A bound from hypervirial identities for a sextic-plus-octic potential in three dimensions

(a) A particle in three dimensions has H = −∇² + V with V = r⁸/4 + 4r⁶ (ħ²/2m = 1). E₀ is its lowest energy with angular momentum ℓ = 2. Bound E₀ from below using only the relations between the moments of an eigenstate.
(b) As in (a), with V = r⁸/2 + 4r⁶.
(c) As in (a), with V = 2r⁸ + 4r⁶.

Bounds are rounded outwards (lower ones down, upper ones up). Gaps and percentages come from the rounded numbers as printed.

(a) Writing ψ = r²Yf(r), with Y a spherical harmonic, makes f a radial function in 7 dimensions, with ∇²f = f″ + 6f′/r and weight r⁶.

In an eigenstate the commutator of H with rⁿ⁺¹ d/dr averages to zero. Eliminating f′² by the equation of motion leaves E⟨rⁿ⟩ = ⟨rⁿV + rⁿ⁺¹V′/(2n + 2)⟩ − (n(n − 5)(n + 5)/(4(n + 1)))⟨rⁿ⁻²⟩. A combination of these reads E⟨w⟩ = ⟨wU⟩, and if its weight w(r) is positive then E ≥ inf U.

Here
  n = 0: E = ⟨5r⁸/4 + 16r⁶⟩
  n = 2: E⟨r²⟩ = ⟨7r¹⁰/12 + 8r⁸ + 7/2⟩
The weight w = r² + 1/4 gives wU = 7r¹⁰/12 + 133r⁸/16 + 4r⁶ + 7/2, and
  (4r² + 1)(U − 173/32) = 7r¹⁰/3 + 133r⁸/4 + 16r⁶ − 173r²/8 + 275/32 = (r² − 1/2)²(7r⁶/3 + 427r⁴/12 + 51r² + 275/8) + 371r⁴/48 ≥ 0
so E₀ ≥ 173/32 > 5.40.

Add
  n = 4: E⟨r⁴⟩ = ⟨9r¹²/20 + 32r¹⁰/5 + 9r²/5⟩
  n = 6: E⟨r⁶⟩ = ⟨11r¹⁴/28 + 40r¹²/7 − 33r⁴/14⟩
The weight w = r⁶ − 8r⁴/3 + 2r² = r²(r² − 4/3)² + 2r²/9 gives wU = 11r¹⁴/28 + 158r¹²/35 − 159r¹⁰/10 + 16r⁸ − 33r⁴/14 − 24r²/5 + 7, and
  r²(3r⁴ − 8r² + 6)(U − 9) = 33r¹⁴/28 + 474r¹²/35 − 477r¹⁰/10 + 48r⁸ − 27r⁶ + 909r⁴/14 − 342r²/5 + 21 = (r² − 2/3)²[(r² − 3/2)²(33r⁶/28 + 373r⁴/20 + 113r²/5 + 21) + 1471r⁶/560 + 1143r⁴/140] + 2657r⁸/5040 + 433r⁶/210 ≥ 0
so E₀ ≥ 9.

Upper bound. The mean energy of any trial state is at least E₀. The state f = e^(−ar²/2) has ⟨rⁿ⁺²⟩/⟨rⁿ⟩ = (n + 7)/(2a), and kinetic energy 7a/2. So ⟨H⟩ = 7a/2 + 9009/(64a⁴) + 693/(2a³), which has a minimum near a = 4.28, and a = 9/2 gives E₀ ≤ 63/4 + 1001/2916 + 308/81 = 14504/729 < 19.90.

A more flexible state does better. Take f = (1 + 4r²)φ with φ = e^(−3r²), so that f′/φ = 2r − 24r³. Averaging over the normalized φ², ⟨rⁿ⁺²⟩/⟨rⁿ⟩ = (n + 7)/12, so ⟨r²⟩ = 7/12, ⟨r⁴⟩ = 7/16, ⟨r⁶⟩ = 77/192, ⟨r⁸⟩ = 1001/2304, ⟨r¹⁰⟩ = 5005/9216 and ⟨r¹²⟩ = 85085/110592. Then
  norm = ⟨16r⁴ + 8r² + 1⟩ = 7 + 14/3 + 1 = 38/3
  kinetic = ⟨576r⁶ − 96r⁴ + 4r²⟩ = 231 − 42 + 7/3 = 574/3
  potential = ⟨4r¹² + 66r¹⁰ + 129r⁸/4 + 4r⁶⟩ = 85085/27648 + 55055/1536 + 43043/3072 + 77/48 = 753907/13824
and E₀ ≤ (574/3 + 753907/13824)/(38/3) < 19.42.

So 9.00 ≤ E₀ ≤ 19.42, a gap of 54% of the height above the bottom of the well. Numerically (uncertified) E₀ ≈ 19.276. On the same scale the lower bounds 5.40 and 9.00 miss it by 72% and 53%, and the upper bounds 19.90 and 19.42 by 3.2% and 0.75%.

(b) Here
  n = 2: E⟨r²⟩ = ⟨7r¹⁰/6 + 8r⁸ + 7/2⟩
The weight w = r² gives wU = 7r¹⁰/6 + 8r⁸ + 7/2, and
  r²(U − 23/3) = 7r¹⁰/6 + 8r⁸ − 23r²/3 + 7/2 = (r² − 3/5)²(7r⁶/6 + 47r⁴/5 + 543r²/50 + 1206/125) + r²/750 + 167/6250 ≥ 0
so E₀ ≥ 23/3 > 7.66.

Upper bound. The state f = e^(−ar²/2) has ⟨rⁿ⁺²⟩/⟨rⁿ⟩ = (n + 7)/(2a), and kinetic energy 7a/2. So ⟨H⟩ = 7a/2 + 9009/(32a⁴) + 693/(2a³), which has a minimum near a = 4.39, and a = 9/2 gives E₀ ≤ 63/4 + 1001/1458 + 308/81 = 59017/2916 < 20.24.

A more flexible state does better. Take f = (1 + 4r²)φ with φ = e^(−3r²), so that f′/φ = 2r − 24r³. Averaging over the normalized φ², ⟨rⁿ⁺²⟩/⟨rⁿ⟩ = (n + 7)/12, so ⟨r²⟩ = 7/12, ⟨r⁴⟩ = 7/16, ⟨r⁶⟩ = 77/192, ⟨r⁸⟩ = 1001/2304, ⟨r¹⁰⟩ = 5005/9216 and ⟨r¹²⟩ = 85085/110592. Then
  norm = ⟨16r⁴ + 8r² + 1⟩ = 7 + 14/3 + 1 = 38/3
  kinetic = ⟨576r⁶ − 96r⁴ + 4r²⟩ = 231 − 42 + 7/3 = 574/3
  potential = ⟨8r¹² + 68r¹⁰ + 65r⁸/2 + 4r⁶⟩ = 85085/13824 + 85085/2304 + 65065/4608 + 77/48 = 406483/6912
and E₀ ≤ (574/3 + 406483/6912)/(38/3) < 19.75.

So 7.66 ≤ E₀ ≤ 19.75, a gap of 62% of the height above the bottom of the well. Numerically (uncertified) E₀ ≈ 19.629. On the same scale the lower bound misses it by 61%, and the upper bounds 20.24 and 19.75 by 3.1% and 0.62%.

(c) Here
  n = 2: E⟨r²⟩ = ⟨14r¹⁰/3 + 8r⁸ + 7/2⟩
The weight w = r² gives wU = 14r¹⁰/3 + 8r⁸ + 7/2, and
  r²(U − 3091/432) = 14r¹⁰/3 + 8r⁸ − 3091r²/432 + 7/2 = r²(r² − 1/2)²(14r⁴/3 + 38r²/3 + 23/2) + (25/3)(r² − 5/8)² + 167r²/432 + 47/192 ≥ 0
so E₀ ≥ 3091/432 > 7.1.

Add
  n = 4: E⟨r⁴⟩ = ⟨18r¹²/5 + 32r¹⁰/5 + 9r²/5⟩
  n = 6: E⟨r⁶⟩ = ⟨22r¹⁴/7 + 40r¹²/7 − 33r⁴/14⟩
The weight w = r⁶ − 5r⁴/2 + 2r² = r²(r² − 5/4)² + 7r²/16 gives wU = 22r¹⁴/7 − 23r¹²/7 − 20r¹⁰/3 + 16r⁸ − 33r⁴/14 − 9r²/2 + 7, and
  r²(2r⁴ − 5r² + 4)(U − 9) = 44r¹⁴/7 − 46r¹²/7 − 40r¹⁰/3 + 32r⁸ − 18r⁶ + 282r⁴/7 − 45r² + 14 = (2025/56)(r² − 28/45)² + r⁴(r² − 1/2)²[(r² − 1)²(44r²/7 + 86/7) + 65r²/21 + 59/14] + 8r⁸/21 + 193r⁶/84 ≥ 0
so E₀ ≥ 9.

Upper bound. The state f = e^(−ar²/2) has ⟨rⁿ⁺²⟩/⟨rⁿ⟩ = (n + 7)/(2a), and kinetic energy 7a/2. So ⟨H⟩ = 7a/2 + 9009/(8a⁴) + 693/(2a³), which has a minimum near a = 4.87, and a = 5 gives E₀ ≤ 35/2 + 9009/5000 + 693/250 = 110369/5000 < 22.1.

So 9.0 ≤ E₀ ≤ 22.1, a gap of 62% of the height above the bottom of the well. Numerically (uncertified) E₀ ≈ 21.27. On the same scale the lower bounds 7.1 and 9.0 miss it by 67% and 58%, and the upper by 3.9%.